A particle in a polyomino of 14 squares

· · A B ·
· · C D ·
E F G H ·
I J K L M
N · · · ·

A to N are unit squares. Bound the lowest eigenvalue λ of the continuum −∇² in the lettered region, with ψ = 0 on its walls. How much does λ rise when one square is removed?

Bounds, including those on each rise, are rounded outwards (lower ones down, upper ones up). Gaps and rises come from the printed bounds.

Enlarging the region lowers λ, so the enclosing 5×5 box gives λ ≥ π²(1/25 + 1/25) ≥ 0.7895. Rounding it into a disc of the same area 14 also lowers it (Faber–Krahn), so λ ≥ 2.4048²π/14 ≥ 1.297. Along a wall-to-wall chord of length ℓ, the kinetic energy is at least π²/ℓ² per unit probability. Summed over the axis-parallel chords through a point, 1/ℓ² is 1/25 + 1/16 = 41/400 in K and L; 1/16 + 1/16 = 1/8 in G and H; 1/25 + 1/9 = 34/225 in I; 1/16 + 1/9 = 25/144 in E; 1/25 + 1/4 = 29/100 in J; 1/16 + 1/4 = 5/16 in A, B, C, D and F; and no less in M and N. So λ ≥ 41π²/400 ≥ 1.011.

The inscribed 2×4 rectangle ABCDGHKL gives λ ≤ 5π²/16 ≤ 3.085. A better trial state mixes the normalized ground states of two rectangles, each extended by zero: u₁ on ABCDGHKL (2×4, level 3.085) and u₂ on EFGHIJKL (4×2, level 3.085). Where they overlap, (∫uᵢuⱼ, ∫∇uᵢ·∇uⱼ) is (0.360, 0.445) for u₁u₂. These are rounded to the safe side, and ψ = u₁ + u₂ has ∫ψ² ≥ 2.72 and ∫|∇ψ|² ≤ 7.06, so λ ≤ 2.596.

Hersch's method gives each shared edge its own number p, and adds p∫ψ² over that edge to the energy on one side and −p∫ψ² on the other, which changes nothing in total. Each square then separates into intervals with these Robin coefficients at their ends (∞ at walls), and λ is at least the lowest square's level. The table gives each interval's two coefficients and its ground state, with rounded constants and coordinates measured within the square, and adds up the exact levels, each rounded down.

square | x ends: ground state | y ends: ground state | level ≥
A | (∞, −0.06): sin(1.53x) | (−1.03, ∞): sinh(0.301(1−y)) | 2.345 − 0.091 = 2.254
B | (0.06, ∞): sin(1.61(1−x)) | (−1.11, ∞): sinh(0.581(1−y)) | 2.585 − 0.338 = 2.247
C | (∞, 0.27): sin(1.73x) | (−0.89, 1.03): sinh(0.862(1−y) + 1.2) | 2.978 − 0.744 = 2.234
D | (−0.27, ∞): sin(1.38(1−x)) | (−0.31, 1.11): sin(0.598(1−y) + 0.49) | 1.896 + 0.358 = 2.254
E | (∞, −0.99): sin(0.173x) | (−0.12, ∞): sin(1.49(1−y)) | 0.029 + 2.221 = 2.250
F | (0.99, −0.83): sinh(0.793x + 1.1) | (0.21, ∞): sin(1.69(1−y)) | −0.630 + 2.870 = 2.240
G | (0.83, 0.39): cos(1.04x − 0.68) | (0.44, 0.89): cos(1.08y − 0.39) | 1.072 + 1.161 = 2.233
H | (−0.39, ∞): sin(1.27(1−x)) | (0.34, 0.31): cos(0.785y − 0.41) | 1.622 + 0.616 = 2.238
I | (∞, −0.76): sin(0.828x) | (2.78, 0.12): sin(1.25y + 0.42) | 0.686 + 1.551 = 2.237
J | (0.76, −0.29): sin(0.464x + 0.55) | (∞, −0.21): sin(1.42y) | 0.215 + 2.028 = 2.243
K | (0.29, 0.5): cos(0.856x − 0.33) | (∞, −0.44): sin(1.23y) | 0.732 + 1.503 = 2.235
L | (−0.5, 2.78): sin(0.706(1−x) + 0.25) | (∞, −0.34): sin(1.32y) | 0.498 + 1.738 = 2.236
M | (−2.78, ∞): sinh(2.76(1−x)) | (∞, ∞): sin(πy) | −7.605 + 9.869 = 2.264
N | (∞, ∞): sin(πx) | (∞, −2.78): sinh(2.76y) | 9.869 − 7.605 = 2.264

Hence λ ≥ 2.233, set by G. Subdividing tightens this. Each row below uses the optimal p on its grid for the lower bound, and Rayleigh–Ritz with piecewise biquadratic functions for the upper one. Graded parts grow as 1:3:5:… from both ends.

parts per side | numbers p | functions | lower | upper | gap/upper | time
1 | 18 | 37 | 2.238 | 2.408 | 7.1% | 8 ms
2 equal | 92 | 185 | 2.303 | 2.386 | 3.5% | 20 ms
4 equal | 408 | 817 | 2.341 | 2.379 | 1.6% | 50 ms
8 equal | 1712 | 3425 | 2.360 | 2.377 | 0.72% | 0.2 s
8 graded | 1712 | 3425 | 2.3665 | 2.3753 | 0.37% | 0.2 s
16 graded | 7008 | 14017 | 2.3725 | 2.3750 | 0.11% | 1.0 s

The certificate's 2.233 closes 87% of the gap between Faber–Krahn's 1.297 and the upper bound 2.3750.

Removing a square can only raise λ. The same method encloses the new level, here for seven of the squares, favouring the well-occupied ones, beside the (uncertified) probability that each held before. Rises are measured from [2.3725, 2.3750].

removed | probability | lower | upper | rise
E | 1.2% | 2.485 | 2.490 | 4.6% to 5.0%
F | 9.1% | 3.006 | 3.009 | 26% to 27%
G | 30% | 4.481 | 4.490 | 88% to 90%
H | 14% | 3.331 | 3.337 | 40% to 41%
J | 7.7% | 2.851 | 2.857 | 20% to 21%
K | 14% | 3.392 | 3.397 | 42% to 44%
L, which cuts off M | 5.3% | 2.957 | 2.967 | 24% to 26%